Is there a gap in a weighted Fredkin chain?

Each site of an infinite chain has the states |u⟩, |d⟩, and H = Σhᵢ, where hᵢ acts on 3 consecutive sites as P₁ + 2P₂, with orthogonal projectors on
P₁: |udu⟩ − 3|uud⟩
P₂: 2|dud⟩ − 3|udd⟩
Bound Δ, the infimum of the positive spectrum over all finite defects and domain walls between zero-energy states.

All bounds are rounded outwards (lower ones down, upper ones up). The percentage width comes from the printed bounds.

The moves conserve the count N(d). Up to period 3, the repeating patterns on which no term acts are u and d.

Upper bounds. H maps a finite defect in such patterns only to other shapes and positions of it, and any positive level among these is at least Δ (z is the Bloch phase per step, tried at ±1). A search of hundreds of defects for low levels gave these examples:
- …uuu d uuu… only hops, in steps of 1. On it 10H = 10 − 3z − 3z⁻¹. At z = 1 this is 2/5.
- …ddd u ddd… only hops, in steps of 1. On it 13H = 26 − 12z − 12z⁻¹. At z = 1 this is 2/13.
- …ddd uudd uuu… reaches more than 1000 shapes. Keeping 3, 10, 40, 200, 1000 of them, always adding the narrowest neighbour (widths up to 5, 6, 8, 15, 29), and minimizing ⟨H²⟩/⟨H⟩, which ignores zero modes, gives Δ ≤ 0.925, 0.615, 0.209, 0.0281, 0.026055.

On 4 sites, h₁+h₂ splits the strings on which it acts into connected classes:
uuud uudu uduu: [[9,−3,0], [−3,10,−3], [0,−3,1]]/10, eigenvalues 0, 7/10, 13/10
uudd udud: [[297,−159], [−159,93]]/130, characteristic polynomial 65x² − 195x + 9, eigenvalues 0.0469, 2.95
uddu duud dudu: [[180,0,−120], [0,117,−39], [−120,−39,93]]/130, characteristic polynomial x(65x² − 195x + 126), eigenvalues 0, 0.942, 2.06
uddd dudd ddud: [[18,−12,0], [−12,26,−12], [0,−12,8]]/13, eigenvalues 0, 14/13, 38/13

On 5 sites, h₁+h₂+h₃ has these lowest classes:
uuuud uuudu uuduu uduuu: [[9,−3,0,0], [−3,10,−3,0], [0,−3,10,−3], [0,0,−3,1]]/10, characteristic polynomial x(x − 1)(50x² − 100x + 41), eigenvalues 0, (10 − 3√2)/10, 1, (10 + 3√2)/10
uuudd uudud uuddu uduud ududu: [[297,−159,0,0,0], [−159,210,0,−39,0], [0,0,297,0,−159], [0,−39,0,130,−39], [0,0,−159,−39,106]]/130, eigenvalues 0.0431, 0.578, 1.16, 2.99, …
uuddd ududd uddud duudd dudud: [[297,−159,0,0,0], [−159,273,−120,0,0], [0,−120,260,0,−120], [0,0,0,297,−159], [0,0,−120,−159,173]]/130, eigenvalues 0.0363, 0.803, 2.15, 3.22, …
udduu duuud duudu duduu: [[180,0,0,−120], [0,117,−39,0], [0,−39,130,−39], [−120,0,−39,93]]/130, characteristic polynomial x(1300x³ − 5200x² + 6303x − 2286), eigenvalues 0, 0.676, 1.26, 2.06
udddd duddd ddudd dddud: [[18,−12,0,0], [−12,26,−12,0], [0,−12,26,−12], [0,0,−12,8]]/13, characteristic polynomial x(x − 2)(169x² − 676x + 388), eigenvalues 0, (26 − 12√2)/13, 2, (26 + 12√2)/13

Lower bounds. Let εₘ be the least nonzero level of m consecutive terms with open ends. Terms more than 2 apart commute, so their products are ≥ 0, and ‖h‖ ≤ 2. Squaring the block and adding its translates, as Knabe did, then gives Δ ≥ (mεₘ − 2² × 2)/(m − 2), which no length below makes positive. More flexibly, a semidefinite program makes Σᵢⱼhᵢhⱼ/(m − |i − j|) − γΣhᵢ/m + Y⊗1 − 1⊗Y ≥ 0 on the block, where Y acts on the excited states of m − 1 terms, within each class of strings that they connect. Over all translates Y cancels and only distant products are missing, so H² ≥ γH and Δ ≥ γ.
m | largest matrix | εₘ ≥ | in the class of | unknowns in Y | γ | seconds
3 | 5 | 0.0362 | uuddd | 12 | fails (≈ −0.44) | 0.02
4 | 9 | 0.0318 | uudddd | 54 | fails (≈ −0.042) | 0.03
5 | 14 | 0.0296 | uuddddu | 200 | 0.02581 | 0.1
6 | 28 | 0.0278 | uudddddu | 720 | 0.026008 | 0.3
7 | 48 | 0.0270 | uuddddddu | 2520 | 0.026040 | 4
8 | 90 | 0.0266 | uudddddddu | – | not run | 0.07
9 | 165 | 0.0264 | uuddddddduu | – | not run | 0.2

What mattered at m = 6. Each version of that inequality is limited by a worst block state (uncertified), whose products at distance 0, 1, … add up to about the best γ, in units of its energy. With Y = 0 it has 1, 4, 10, 21, 37, 27% of its energy on successive terms, whereas Y forces equal shares.
version | % of its energy in the leading parts of h | products by distance | γ
Y = 0 | P₂: 55, P₁: 45 | 1.552, −1.311, −0.557, 0.001, 0.0002, ≈0 | none
no products beyond distance 2 | P₂: 60, P₁: 40 | 1.605, −0.554, −1.094 | none
full | P₁: 63, P₂: 37 | 1.3726, −1.2750, −0.0722, 0.0005, 0.0001, ≈0 | 0.026008

So 0.026040 ≤ Δ ≤ 0.026055, a width of 0.058% of the upper bound.